Lowest level of a dodecomino with attractive walls

· · · A B
· C D E ·
· F G H ·
I J K · ·
L · · · ·

In the union of these 12 unit squares, a particle has the energy ∫|∇ψ|² + ∮αψ², so that ∂ψ/∂n + αψ = 0 on the boundary. Here α = −0.5 on every wall. Bound the lowest eigenvalue λ, in the continuum. Then bound the probabilities of some well-occupied squares.

Bounds, including those on probabilities, are rounded outwards (lower ones down, upper ones up). Gaps and the probabilities' ranges come from the printed bounds.

A constant ψ gives λ ≤ (−0.5×20)/12 = −5/6. Along a straight run of squares, the energy per unit probability is at least the lowest level of an interval with the same length and end coefficients.

direction | runs | length | α at the ends | level ≥
along x | AB | 2 | −0.5, −0.5 | −0.596
along x | CDE, FGH, IJK | 3 | −0.5, −0.5 | −0.436
along x | L | 1 | −0.5, −0.5 | −1.090
along y | AEH, CFJ, DGK | 3 | −0.5, −0.5 | −0.436
along y | B | 1 | −0.5, −0.5 | −1.090
along y | IL | 2 | −0.5, −0.5 | −0.596

No square's two runs are cheaper than B's, so slicing gives λ ≥ −1.686.

From above, try a piecewise bilinear ψ with these corner values:

 ·  ·  · 13 12 18
 ·  5  4  6  9 19
 ·  4  3  3  5  ·
13  6  3  3  5  ·
12  9  5  5  ·  ·
18 19  ·  ·  ·  ·

Summed over A to L, ∫|∇ψ|² = (172 + 406 + 12 + 34 + 112 + 34 + 0 + 24 + 172 + 112 + 24 + 406)/6 = 754/3 and ∫ψ² = (3682 + 7768 + 582 + 592 + 1246 + 592 + 324 + 588 + 3682 + 1246 + 588 + 7768)/36 = 14329/18. The integral of ψ² is 6976/3 where α = −0.5. So λ ≤ −16404/14329 ≤ −1.144.

Hersch's method gives each shared edge its own number p, and adds p∫ψ² over that edge to the energy on one side and −p∫ψ² on the other, which changes nothing in total. Each square then separates into intervals with these Robin coefficients at their ends (α at walls), and λ is at least the lowest square's level. The table gives each interval's two coefficients and its ground state, with rounded constants and coordinates measured within the square, and adds up the exact levels, each rounded down.

square | x ends: ground state | y ends: ground state | level ≥
A | (−0.5, −0.62): cosh(1.11x − 0.48) | (0.94, −0.5): sinh(0.162y + 0.17) | −1.239 − 0.027 = −1.266
B | (0.62, −0.5): sinh(0.428x + 0.85) | (−0.5, −0.5): cosh(1.04y − 0.52) | −0.183 − 1.090 = −1.273
C | (−0.5, −0.04): cosh(0.793(1−x) − 0.050) | (−0.04, −0.5): cosh(0.793y − 0.050) | −0.629 − 0.629 = −1.258
D | (0.04, −0.67): cosh(0.906x + 0.044) | (0.2, −0.5): cosh(0.666y + 0.31) | −0.821 − 0.444 = −1.265
E | (0.67, −0.5): sinh(0.395x + 0.68) | (0.38, −0.94): cosh(1.05y + 0.38) | −0.157 − 1.111 = −1.268
F | (−0.5, 0.2): cosh(0.666(1−x) + 0.31) | (−0.67, 0.04): cosh(0.906(1−y) + 0.044) | −0.444 − 0.821 = −1.265
G | (−0.2, −0.39): cosh(0.794x − 0.26) | (−0.39, −0.2): cosh(0.794(1−y) − 0.26) | −0.632 − 0.632 = −1.264
H | (0.39, −0.5): cosh(0.562x + 0.85) | (−0.5, −0.38): cosh(0.976(1−y) − 0.41) | −0.317 − 0.954 = −1.271
I | (−0.5, 0.94): sinh(0.162(1−x) + 0.17) | (−0.62, −0.5): cosh(1.11(1−y) − 0.48) | −0.027 − 1.239 = −1.266
J | (−0.94, 0.38): cosh(1.05(1−x) + 0.38) | (−0.5, 0.67): sinh(0.395(1−y) + 0.68) | −1.111 − 0.157 = −1.268
K | (−0.38, −0.5): cosh(0.976x − 0.41) | (−0.5, 0.39): cosh(0.562(1−y) + 0.85) | −0.954 − 0.317 = −1.271
L | (−0.5, −0.5): cosh(1.04x − 0.52) | (−0.5, 0.62): sinh(0.428(1−y) + 0.85) | −1.090 − 0.183 = −1.273

Hence λ ≥ −1.273, set by B and L. Subdividing tightens this. Each row below uses the optimal p on its grid for the lower bound, and Rayleigh–Ritz with piecewise biquadratic functions for the upper one. Graded parts grow as 1:3:5:… from both ends.

parts per side | numbers p | functions | lower | upper | gap/(−upper) | time
1 | 14 | 69 | −1.270 | −1.236 | 2.8% | 7 ms
2 equal | 76 | 233 | −1.255 | −1.240 | 1.2% | 20 ms
4 graded | 344 | 849 | −1.2464 | −1.2424 | 0.32% | 30 ms
8 graded | 1456 | 3233 | −1.2439 | −1.2428 | 0.089% | 0.1 s
16 graded | 5984 | 12609 | −1.24313 | −1.24285 | 0.023% | 0.5 s

Add a potential ±v where the ground state has probability P. As a trial state it gives λ(±v) ≤ λ ± vP, so with λ ≤ −1.24285, Hersch's lower bounds on λ(+v) and λ(−v) confine P.

place | v | λ(+v) ≥ | λ(−v) ≥ | proved range of P | best trial state
B | 0.01 | −1.24057 | −1.24672 | 22.8% to 38.7% | 30.7%
A | 0.02 | −1.24107 | −1.24597 | 8.9% to 15.6% | 12.2%
E | 0.1 | −1.24038 | −1.24689 | 2.4% to 4.1% | 3.3%